Building the Kantorovich potential of five electrons on 13 sites of a square lattice

A finite lattice model has five electrons, at most one per site. The sites are A (3,0), B (3,1), C (1,2), D (2,2), E (3,2), F (0,3), G (1,3), H (2,3), J (3,3), K (0,4), L (1,4), M (2,4), P (3,4):

        A
        B
    C D E
  F G H J
  K L M P

The screened pair energy 100 exp(−r/5)/r is rounded to w = 82, 53, 34, 29, 20, 18, 17, 13, 11, 11, 10, 9, 7 at squared distances r² = 1, 2, 4, 5, 8, 9, 10, 13, 16, 17, 18, 20, 25. The mean occupations are ρ = A 0.6, B 0.4, C 0.4, D 0.4, E 0.3, F 0.4, G 0.6, H 0.4, J 0.3, K 0.3, L 0.4, M 0.3, P 0.2. A plan is a mixture of configurations (lists of occupied sites) with these means, and V is the least mean repulsion of any plan. No quantum state with these occupations has less.

The pair energies are
   B  C  D  E  F  G  H  J  K  L  M  P
A 82 20 29 34 10 13 17 18  7  9 11 11
B    29 53 82 13 20 29 34 10 13 17 18
C       82 34 53 82 53 29 29 34 29 20
D          82 29 53 82 53 20 29 34 29
E             17 29 53 82 13 20 29 34
F                82 34 18 82 53 29 17
G                   82 34 53 82 53 29
H                      82 29 53 82 53
J                         17 29 53 82
K                            82 34 18
L                               82 34
M                                  82

Given any potential u on the sites, call a configuration's repulsion minus its sum of u its net energy. If c is the lowest of the 1287 net energies, averaging gives V ≥ c + Σ u_i ρ_i. Start from the potential of ρ less the one unit of charge nearest the site (its own first), rounded: u = A 65, B 113, C 153, D 173, E 140, F 126, G 192, H 195, J 134, K 102, L 149, M 141, P 97. The lowest are ACEHL, AEFHL, with c = 327 − 65 − 153 − 140 − 195 − 149 = −375, so V ≥ −375 + 692.3 = 317.3.

If every lowest configuration has at most k electrons in a set S, but ρ(S) > k, raising u on S by δ gains δ(ρ(S) − k), until a fuller configuration ties. Each step scans many sets for an S with a large gain. It lists the configurations that are lowest, then one that ties with them soonest and its present net energy.
1. S = ACFGMP has ρ = 2.5 but gets 2 from ACEHL, AEFHL. ACEFM has 4 there, at 266 − 65 − 153 − 140 − 126 − 141 = −359, so δ = 16/2 = 8. Now u = (73, 113, 161, 173, 140, 134, 200, 195, 134, 102, 149, 149, 105), c = −391, V ≥ 321.3.
2. S = GHJ has ρ = 1.3 but gets at most 1 from ACEFM, ACEHL, ADGKP, AEFHL. ADGJK has 2 there, at 297 − 73 − 173 − 200 − 134 − 102 = −385, so δ = 6. Now u = (73, 113, 161, 173, 140, 134, 206, 201, 140, 102, 149, 149, 105), c = −397, V ≥ 323.1.
3. S = CFGJLMP has ρ = 2.6 but gets 2 from ACEHL, ADGJK, ADGKP, AEFHL. ACEGM has 3 there, at 334 − 73 − 161 − 140 − 206 − 149 = −395, so δ = 2. Now u = (73, 113, 163, 173, 140, 136, 208, 201, 142, 102, 151, 151, 107), c = −401, V ≥ 324.3.
4. S = BGL has ρ = 1.4 but gets 1 from ACEGM, ACEHL, ADGJK, ADGKP, AEFGM, AEFHL, BCFHP, BCFJM. BCFHL has 2 there, at 364 − 113 − 163 − 136 − 201 − 151 = −400, so δ = 1. Now u = (73, 114, 163, 173, 140, 136, 209, 201, 142, 102, 152, 151, 107), c = −402, V ≥ 324.7.
5. S = GHJLMP has ρ = 2.2 but gets 2 from ACEGM, ACEHL, ADGJK, ADGKP, AEFGM, AEFHL, BCFHL, BCFHP, BCFJL, BCFJM, BDGKM, BDGKP. BCHLP has 3 there, at 336 − 114 − 163 − 201 − 152 − 107 = −401, so δ = 1. Now u = (73, 114, 163, 173, 140, 136, 210, 202, 143, 102, 153, 152, 108), c = −404, V ≥ 324.9.

No set is short now, yet the lowest configurations still can't be mixed into ρ. Maximizing over all potentials at once, a linear program, gives u = (111, 152, 163, 174, 140, 136, 218, 210, 143, 101, 153, 152, 108), c = −450 and V ≥ 325. Its lowest configurations do yield a plan, which attains that bound:
probability | configuration | repulsion | sum of u
0.2 | ADGJK | 29 + 13 + 18 + 7 + 53 + 53 + 20 + 34 + 53 + 17 = 297 | 747
0.1 | ACEGM | 20 + 34 + 13 + 11 + 34 + 82 + 29 + 29 + 29 + 53 = 334 | 784
0.1 | ADGJL | 29 + 13 + 18 + 9 + 53 + 53 + 29 + 34 + 82 + 29 = 349 | 799
0.1 | AEFGM | 34 + 10 + 13 + 11 + 17 + 29 + 29 + 82 + 29 + 53 = 307 | 757
0.1 | AEFHL | 34 + 10 + 17 + 9 + 17 + 53 + 20 + 34 + 53 + 53 = 300 | 750
0.1 | BCFHL | 29 + 13 + 29 + 13 + 53 + 53 + 34 + 34 + 53 + 53 = 364 | 814
0.1 | BCFHP | 29 + 13 + 29 + 18 + 53 + 53 + 20 + 34 + 17 + 53 = 319 | 769
0.1 | BCHLP | 29 + 29 + 13 + 18 + 53 + 34 + 20 + 53 + 53 + 34 = 336 | 786
0.1 | BDGKM | 53 + 20 + 10 + 17 + 53 + 20 + 34 + 53 + 53 + 34 = 347 | 797
Hence V = 0.2·297 + 0.1·334 + 0.1·349 + 0.1·307 + 0.1·300 + 0.1·364 + 0.1·319 + 0.1·336 + 0.1·347 = 325, which is 140.18 below the mean field, Σ_{i<j} w_ij ρ_i ρ_j = 465.18. Relative to that 140.18, the gap was 5.5% initially, 2.6% after step 1, 0.50% after step 3, 0.21% after step 4 and 0.071% after step 5.

Other starting points would have given:
trial potential | u, rounded | lowest | V ≥ | gap
zero | 0, 0, 0, 0, 0, 0, 0, 0, 0, 0, 0, 0, 0 | ACEKP | 220 | 75%
the Hartree potential Σ_{j≠i} w_ij ρ_j | 98, 163, 202, 222, 197, 175, 225, 244, 191, 160, 198, 199, 157 | BCHKP | 292.9 | 23%
the Fermi–Amaldi potential, 4/5 of Σ_{j≠i} w_ij ρ_j | 78, 130, 162, 177, 158, 140, 180, 195, 153, 128, 158, 159, 126 | BCHKP | 291.2 | 24%